Temple and Lehmann bounds for the field of a Gaussian charge in the s wave

In the continuum in three dimensions, H = −½∇² + V(r) in atomic units, with V(r) = −erf(0.5r)/r. Bound the lowest level E with ℓ = 0, using N-term polynomials in r times r e^(−0.4r) or in r² times r e^(−0.07r²) as reduced radial functions. Errors are relative to the binding energy.

Bounds are rounded outwards (lower ones down, upper ones up), and Temple's parameter ρ is rounded down. Errors and the gap come from the printed numbers.

Temple's bound, E ≥ ⟨H⟩ − σ²/(ρ − ⟨H⟩) with σ² = ⟨H²⟩ − ⟨H⟩², follows from (H − E)(H − ρ) ≥ 0. It needs a ρ above ⟨H⟩ and no higher than the rest of this sector's spectrum. Interval arithmetic shows V ≥ −0.0077 − 0.965/r. That Coulomb potential, a constant plus ½[−b/r] with b = 1.93, adds ½[−b²/(2n + 2)²] to that constant for n nodes. It therefore has its second level at −0.0077 + ½[−(1.93/4)²] ≈ −0.1241, so take ρ = −0.125. For reference, node counting gives −0.23707528 < E < −0.23707527. The tables give the N-term Ritz upper bound, that state's variance and Temple bound, and Lehmann's lower bound. Brackets give errors from the middle of the node count's interval.

For u = r e^(−0.4r), Hu/u = 0.4/r − 0.08 − erf(0.5r)/r. ⟨1/r⟩ = 2/5 = 0.4 and ⟨erf(0.5r)/r⟩ ≈ 0.3063021, so ⟨H⟩ ≈ −0.2263021. The square is 0.16/r² − 0.064/r + 0.0064 − 0.8 erf(0.5r)/r² + 0.16 erf(0.5r)/r + erf²(0.5r)/r², so ⟨H²⟩ ≈ 0.05120000 − 0.02560000 + 0.00640000 − 0.12520975 + 0.04900833 + 0.10895258 ≈ 0.06475116 and σ² ≈ 0.0135385. Temple subtracts 0.0135385/0.101302 ≈ 0.1336.
With u normalized and ru added, the matrices of 1, H and H² are S ≈ [[1, 3.75], [3.75, 18.75]], H ≈ [[−0.226302, −0.801721], [−0.801721, −3.10655]] and G ≈ [[0.0647512, 0.153056], [0.153056, 0.705623]]. From the unrounded entries, Ritz's equation is λ² + 0.285187λ + 0.0128563 ≈ 0. Lehmann's bound, the best Temple bound in the span, is the root below ρ of det(G − ρH − λ(H − ρS)), here λ² − 0.737276λ − 0.261279 ≈ 0.
N | Ritz | its σ² | its Temple bound | Lehmann
1 | −0.226 (4.7%) | 0.0135 | −0.360 (52%) | −0.360 (52%)
2 | −0.2290 (3.4%) | 0.0232 | −0.453 (91%) | −0.262 (11%)
3 | −0.2323 (2.0%) | 0.00986 | −0.325 (37%) | −0.249 (5.0%)
4 | −0.2356 (0.62%) | 0.00178 | −0.252 (6.3%) | −0.2408 (1.6%)
6 | −0.237014 (0.026%) | 0.000613 | −0.2425 (2.3%) | −0.2389 (0.77%)
8 | −0.237027 (0.020%) | 0.000579 | −0.2422 (2.2%) | −0.23790 (0.35%)
At N = 8 (1.7 s), the Ritz state's innermost 1% of probability carries 88% of σ², and its outermost 1% carries under 1%.

For u = r e^(−0.07r²), Hu/u = 0.21 − 0.0098r² − erf(0.5r)/r. ⟨r²⟩ = 75/7 ≈ 10.7143 and ⟨erf(0.5r)/r⟩ ≈ 0.338031, so ⟨H⟩ ≈ −0.233031. The square is 0.0441 − 0.004116r² + 0.00009604r⁴ − 0.42 erf(0.5r)/r + 0.0196r erf(0.5r) + erf²(0.5r)/r², so ⟨H²⟩ ≈ 0.0441000 − 0.0441000 + 0.0183750 − 0.1419731 + 0.0558185 + 0.1240348 ≈ 0.0562552 and σ² ≈ 0.001952. Temple subtracts 0.001952/0.1080 ≈ 0.01807.
Adding r²u gives S ≈ [[1, 10.7143], [10.7143, 191.327]], H ≈ [[−0.233031, −2.47288], [−2.47288, −27.6187]] and G ≈ [[0.0562552, 0.609742], [0.609742, 7.20912]]. From the unrounded entries, Ritz's equation is λ² + 0.251055λ + 0.00419277 ≈ 0. Lehmann's is λ² + 0.198071λ − 0.0130258 ≈ 0.
N | Ritz | its σ² | its Temple bound | Lehmann
1 | −0.2330 (1.7%) | 0.00195 | −0.252 (6.3%) | −0.252 (6.3%)
2 | −0.2330 (1.7%) | 0.00191 | −0.251 (5.9%) | −0.251 (5.9%)
3 | −0.23676 (0.13%) | 0.000299 | −0.2395 (1.0%) | −0.2394 (0.98%)
4 | −0.236797 (0.12%) | 0.000247 | −0.2391 (0.85%) | −0.2387 (0.69%)
6 | −0.237047 (0.012%) | 0.0000374 | −0.23739 (0.13%) | −0.23733 (0.11%)
8 | −0.2370716 (0.0016%) | 6.44×10⁻⁶ | −0.237130 (0.023%) | −0.237119 (0.018%)
At N = 8 (2.1 s), the Ritz state's innermost 1% of probability carries 10% of σ², and its outermost 1% carries 20%. The node count's ρ = −0.086 would take Lehmann's bound to −0.237104 (0.012%).

With ρ = −0.125, the tables give at best −0.237119 ≤ E ≤ −0.2370716, a gap of 0.020%.